Inner projections for two anyons with statistics parameter 1/3 in a trap, with dipolar repulsion

Two anyons in a plane gain the phase exp(iπα), α = 1/3, on exchange, and their wavefunction vanishes at contact. They have H = ½(p₁² + p₂² + r₁² + r₂²) + V in oscillator units, with V = 10/r³ at distance r. E is the second level with relative angular momentum −2 + α and an unexcited centre of mass.

Bounds are rounded outwards (lower ones down, upper ones up). Gaps come from the printed numbers.

Write the state as f(r) times the free r^(5/3) exp(−r²/4). On f, H = 11/3 + K + V, and means ⟨…⟩ have the weight r^(13/3) exp(−r²/2). Here Krᵏ = k rᵏ − k(k + 10/3) rᵏ⁻², so Kr = −(13/3)/r + r, Kr² = −32/3 + 2r² and Kr³ = −19r + 3r³. Its levels are 0, 2, 4, 6, … ⟨Krᵏ⟩ = 0 and ⟨r⟩ = μ = √2 Γ(19/6)/Γ(8/3) ≈ 2.204228 give ⟨r⁻¹⟩ = (3/13)μ, ⟨r²⟩ = 16/3, ⟨r³⟩ = (19/3)μ, ⟨r⁴⟩ = 352/9, ⟨r⁵⟩ = (475/9)μ, ⟨r⁶⟩ = 9856/27, ⟨r⁷⟩ = (14725/27)μ, ⟨r⁸⟩ = 335104/81 and ⟨r⁹⟩ = (544825/81)μ.

Schwarz's inequality gives V ≥ |g⟩⟨g|/⟨g²/V⟩ for any g. Choosing g = (K − ε)f makes this weaker repulsion solvable: it lifts as many of K's levels above ε as the quadratic form G = ⟨fg⟩ + ⟨g²/V⟩ has negative directions. Try f = 1 − (3/16)r², with Kf = 2 − (3/8)r² and 1/V = r³/10:
⟨f²⟩ = ⟨1 − (3/8)r² + (9/256)r⁴⟩ = 1 − 2 + 11/8 = 3/8
⟨r³f²⟩ = ⟨r³ − (3/8)r⁵ + (9/256)r⁷⟩ = (19/3)μ − (475/24)μ + (14725/768)μ = (1463/256)μ.
So G ≈ 1.2597(ε − 2)² − 0.37500(ε − 2), negative from 2.000 to 2.298. Hence E − 11/3 ≥ 2.297.

At ε = 3.18, one of two levels must be lifted:
f = 1 − 1.28r − 1.32r² + 0.574r³
g ≈ 5.54667/r + 10.9 − 8.1156r + 1.5576r² − 0.10332r³ (used unrounded)
⟨fg⟩ ≈ −5.79558
⟨g²/V⟩ ≈ 5.79250.
G ≈ −0.00308 < 0, so E − 11/3 ≥ 3.18. Bazley's projection on 2, 3, 4, 8 and 16 of K's eigenfunctions gives 2.578, 3.005, 3.129, 3.1809 and 3.182416.

Building f from the first n of 1, r, r², …, with Rayleigh–Ritz in the same, encloses E − 11/3. Gaps are relative to V's shift of this level, about 1.18.
n | lower | upper | gap | time
3 | 2.93 | 3.40 | 40% | 10 ms
4 | 3.1809 | 3.1841 | 0.27% | 10 ms
6 | 3.18220 | 3.18255 | 0.030% | 20 ms
8 | 3.182483 | 3.182512 | 0.0025% | 30 ms
12 | 3.1824923 | 3.1824964 | 0.00035% | 60 ms
16 | 3.18249472 | 3.18249489 | 1.4×10⁻⁵% | 90 ms
24 | 3.1824948571 | 3.1824948610 | 3.3×10⁻⁷% | 0.22 s
So 6.8491615237 ≤ E ≤ 6.8491615277.